The dipole moment μ_z of heptafulvene from density matrices under an energy cap

Heptafulvene, C₈H₈, is the planar ring C(CH₂)–CH–CH–CH–CH–CH–CH, numbered 1 to 7 in that order, with C8 on C1. The ring atoms lie on a circle in the yz plane, with z pointing from its centre to C1 and numbers increasing from +z towards +y, and outside bonds are radial (120° angles within substituents). Its bonds, and their symmetric copies, are C1–C2 = 1.47, C2–C3 = 1.36, C3–C4 = 1.45, C4–C5 = 1.36, C1–C8 = 1.37 and C–H = 1.09 Å. Ĥ is the Coulomb Hamiltonian of 8 π electrons (48 more are frozen) in 8 orbitals: π₁² π₂² π₃² π₄² of Hartree–Fock (RHF) in cc-pVDZ, and the 4 virtual π combinations closest to the STO-3G space. Its rounded integrals define a finite-basis problem, not the continuum one. Energies are in mEh, with totals counted from E(RHF) = −307.557 Eh. The Fock levels are π₁ −496 (17% on C1), π₂ −404 (25% on C1), π₃ −386 (26% each on C3 and C6), π₄ −257 (30% on C8), π₅ 162 (22% each on C2 and C7), π₆ 204 (34% on C8), π₇ 416 (27% each on C4 and C5) and π₈ 430 (34% on C1). Percentages are uncertified weights of orbitals on atoms and, below, of vectors in excitations i → a of the RHF determinant (only the largest are listed).

ψ is the lowest of 900 ¹A₁ states (in C₂v), and A is the dipole moment μ_z, Σqz over all charges q, about the centre of nuclear charge (in D). Operators are projected on these states. Enclose ⟨A⟩ in ψ by semidefinite programs over the 583 elements of the one- and two-electron density matrices, given the electron number N, the spin S and an upper bound U on the energy. Bounds are rounded outwards. Widths are taken from the printed bounds; other table entries, intermediate steps and diagnostics use unrounded values.

The one-electron matrix of A has the rounded eigenvalues −12.49, −6.13, −2.8, −2.67, 3.41, 3.49, 9.02, 9.08, and the frozen electrons add −0.84. Filling the unrounded ones from either end with 4 pairs gives A₋ = −49.1 ≤ A ≤ A₊ = 49.2. Shell by shell, RHF gives −0.843 (frozen electrons) + 2×0.426 (π₁) + 2×0.271 (π₂) + 2×1.176 (π₃) − 2×1.736 (π₄) ≈ −0.57. Every state has ⟨O†O⟩ ≥ 0 for O ~ aa (D), a†a† (Q) and a†a (G), and ⟨O†O + OO†⟩ ≥ 0 for aaa (T1) and a†aa (T2). For O ~ a†a that keep its spin and spatial symmetry, the eigenstate ψ also obeys 13 Brillouin equations ⟨[Ĥ, O]⟩ = 0 (B) and, being the lowest, stability, ⟨[O†, [Ĥ, O]]⟩ ≥ 0 (St). So ⟨A⟩ lies between the extremes of A over all density matrices that pass these tests and have ⟨Ĥ⟩ ≤ U; no gap is needed. With U = −101.81, from full CI, verified dual solutions give these intervals, whose widths are in units of 0.213, the distance from RHF's −0.566 to the uncertified true −0.353:
conditions | largest block | seconds | energy ≥ | ⟨A⟩ | width
D and occupations ≤ 2 | 21 | 0.97 | −2095 | [−37.1, 45.5] | 390
DQ | 21 | 1.3 | −954 | [−16.9, 16.7] | 160
DQG | 34 | 2.7 | −115 | [−3.2, 2.4] | 26
DQG + B | 34 | 2.6 | −115 | [−1.4, 0.7] | 9.9
DQG + T1 + T2 | 260 | 110 | −102.21 | [−0.83, 0.12] | 4.5
DQG + T1 + T2 + B | 260 | 100 | −102.21 | [−0.47, −0.25] | 1.0

B removes 62% of the DQG width. It cannot raise the energy bound, since the relaxed set is closed under orbital rotations. T1 and T2 take the distance from that bound to U from 13.19 to 0.4, for which a square-root law predicts a width of 5.6×√(0.4/13.19) ≈ 0.98; it is 0.95. Keeping occupations between 0 and 2, DQG + B gives [−2.0, 1.3] without D, [−1.9, 1.0] without Q and [−15.6, 15.2] without G.

On states of this N and S, with the squares O†O sorted by O's spin, the DQG certificates read, with rounded multipliers, A + 3.2 ⪰ 0.113(U − Ĥ) + squares, whose mean in ψ includes 41% from singlet G, 19% from singlet D and 18% from triplet G; and 2.4 − A ⪰ 0.109(U − Ĥ) + squares, whose mean in ψ includes 47% from singlet G, 19% from singlet D and 14% from triplet G. DQG's extreme one-electron density matrices (uncertified) differ most in:
element | of A | at the minimum | in ψ | at the maximum
π₄–π₆ | 5.38 | −0.178 | 0.034 | 0.170
π₃–π₅ | 3.51 | −0.076 | −0.028 | 0.095
π₂–π₈ | 0.87 | −0.026 | 0.006 | 0.006
π₂–π₄ | 6.26 | −0.014 | −0.003 | 0.006
The minimum has |⟨[Ĥ, O]⟩| = 180 for the rotation of π₄ into π₆, and a violated doublet T2 condition, led by a†(π₅) a(π₄) a(π₆). The maximum has |⟨[Ĥ, O]⟩| = 170 for the rotation of π₄ into π₆, and a violated doublet T2 condition, led by a†(π₄) a(π₅) a(π₂).

Looser caps give these intervals, beside the extremes over genuine states under the same cap:
cap U | all ¹A₁ states (uncertified) | DQG | DQG + B | DQG + B + St
none | – | [−49.1, 49.2] | [−47.1, 47.3] | [−25.0, 26.5]
0 (RHF) | [−8.4, 7.3] | [−9.2, 8.0] | [−4.7, 4.0] | [−4.7, 4.0]
−92.4 (CISD) | [−2.7, 1.9] | [−4.1, 3.3] | [−1.8, 1.0] | [−1.8, 1.0]
−101.81 (full CI) | [−0.43, −0.27] | [−3.2, 2.4] | [−1.4, 0.7] | [−1.4, 0.7]

Under the RHF and CISD caps, DQG + B gives a narrower interval than perfect knowledge of which density matrices belong to states would. With no cap, B and St leave 52% of DQG's interval, and B alone 96%. The RHF value, −0.566, is first excluded by DQG + T1 + T2 + B, and that proves that correlation in this space raises ⟨A⟩ by 0.09 to 0.32 D. ⟨A⟩ is negative, as DQG + T1 + T2 + B is the first to prove.